A relativistic kinetic energy with a quartic potential on the line

(a) A particle on the line has H = √(p² + M²) + V with M = 0 and V = 2x⁴ + 4|x|³ − |x|/4 (ħ = c = 1). Enclose its lowest energy E₀.
(b) Enclose its lowest energy E₀ among odd states. The rest is as in (a).

Bounds are rounded outwards (lower ones down, upper ones up), and Kato's constant is rounded down. Gaps and percentages come from the rounded numbers as printed.

(a) As e^(−t|p|) preserves positivity, Barta's |p| ≥ (|p|φ)/φ holds for φ > 0. On the Poisson kernel b(b² + x²)^(−1), |p| acts as −∂/∂b. Take x > 0, since all terms are even.

φ = (9/16 + x²)^(−1) gives |p| ≥ (3/4 − 4x²/3)/(9/16 + x²). With U = V + (3/4 − 4x²/3)/(9/16 + x²),
  (16x² + 9)(U − 11/12) = 32x⁶ + 64x⁵ + 18x⁴ + 32x³ − 36x² − 9x/4 + 15/4 = (x − 5/12)²(32x⁴ + 272x³/3 + 88x² + 2419x/27 + 108/5) + 722x²/405 + 761x/3888 ≥ 0
so E₀ ≥ 11/12 > 0.916.

Upper bound. The state ψ = e^(−a²x²/2) has ⟨H⟩ = a/√π + 3/(2a⁴) + 4/(√π·a³) − 1/(4√π·a). That is least near a = 2.01, and a = 2 gives E₀ ≤ 2/√π + 3/32 + 1/(2√π) − 1/(8√π) = 3/32 + 19/(8√π) < 1.434.

So 0.916 ≤ E₀ ≤ 1.434, a gap of 36% of the height above M + min V (1.45). Numerically (uncertified) E₀ ≈ 1.4290. On the same scale the lower bound misses it by 35%, and the upper by 0.34%.

(b) Writing ψ = xf(|x|) makes f a radial function in 3 dimensions, on which |p| acts as it does there. On the Poisson kernel b(b² + x²)^(−2), and on its integral over b, |p| acts as −∂/∂b.

Kato's inequality has the constant 2/π > 5/8 here, so |p| ≥ (5/8)/x. With U = V + (5/8)/x,
  x(U − 13/8) = 2x⁵ + 4x⁴ − x²/4 − 13x/8 + 5/8 = (x − 1/2)²(2x³ + 6x² + 11x/2 + 3/2) + (9/4)(x − 1/3)² ≥ 0
so E₀ ≥ 13/8 = 1.625.

φ = (1/4 + x²)^(−1) gives |p| ≥ 1/(1/4 + x²). With U = V + 1/(1/4 + x²),
  (4x² + 1)(U − 99/40) = 8x⁶ + 16x⁵ + 2x⁴ + 3x³ − 99x²/10 − x/4 + 61/40 = (x − 1/2)²(8x⁴ + 24x³ + 24x² + 21x + 43/10) + (4/5)(x − 3/4)² ≥ 0
so E₀ ≥ 99/40 = 2.475.

φ = (16/25 + x²)^(−2) gives |p| ≥ (12/5 − 5x²/4)/(16/25 + x²). With U = V + (12/5 − 5x²/4)/(16/25 + x²),
  (25x² + 16)(U − 45/16) = 50x⁶ + 100x⁵ + 32x⁴ + 231x³/4 − 1625x²/16 − 4x + 15 = (x − 1/2)²(50x⁴ + 150x³ + 339x²/2 + 759x/4 + 477/16) + 16(x − 173/256)² + 983/4096 ≥ 0
so E₀ ≥ 45/16 > 2.812.

Upper bound. The state f = e^(−a²x²/2) has ⟨H⟩ = 2a/√π + 15/(2a⁴) + 16/(√π·a³) − 1/(2√π·a). That is least near a = 2.41, and a = 5/2 gives E₀ ≤ 5/√π + 24/125 + 128/(125√π) − 1/(5√π) < 3.478.

So 2.812 ≤ E₀ ≤ 3.478, a gap of 19% of the height above M + min V (3.49). Numerically (uncertified) E₀ ≈ 3.4650. On the same scale the lower bounds 1.625, 2.475 and 2.812 miss it by 53%, 28% and 19%, and the upper by 0.37%.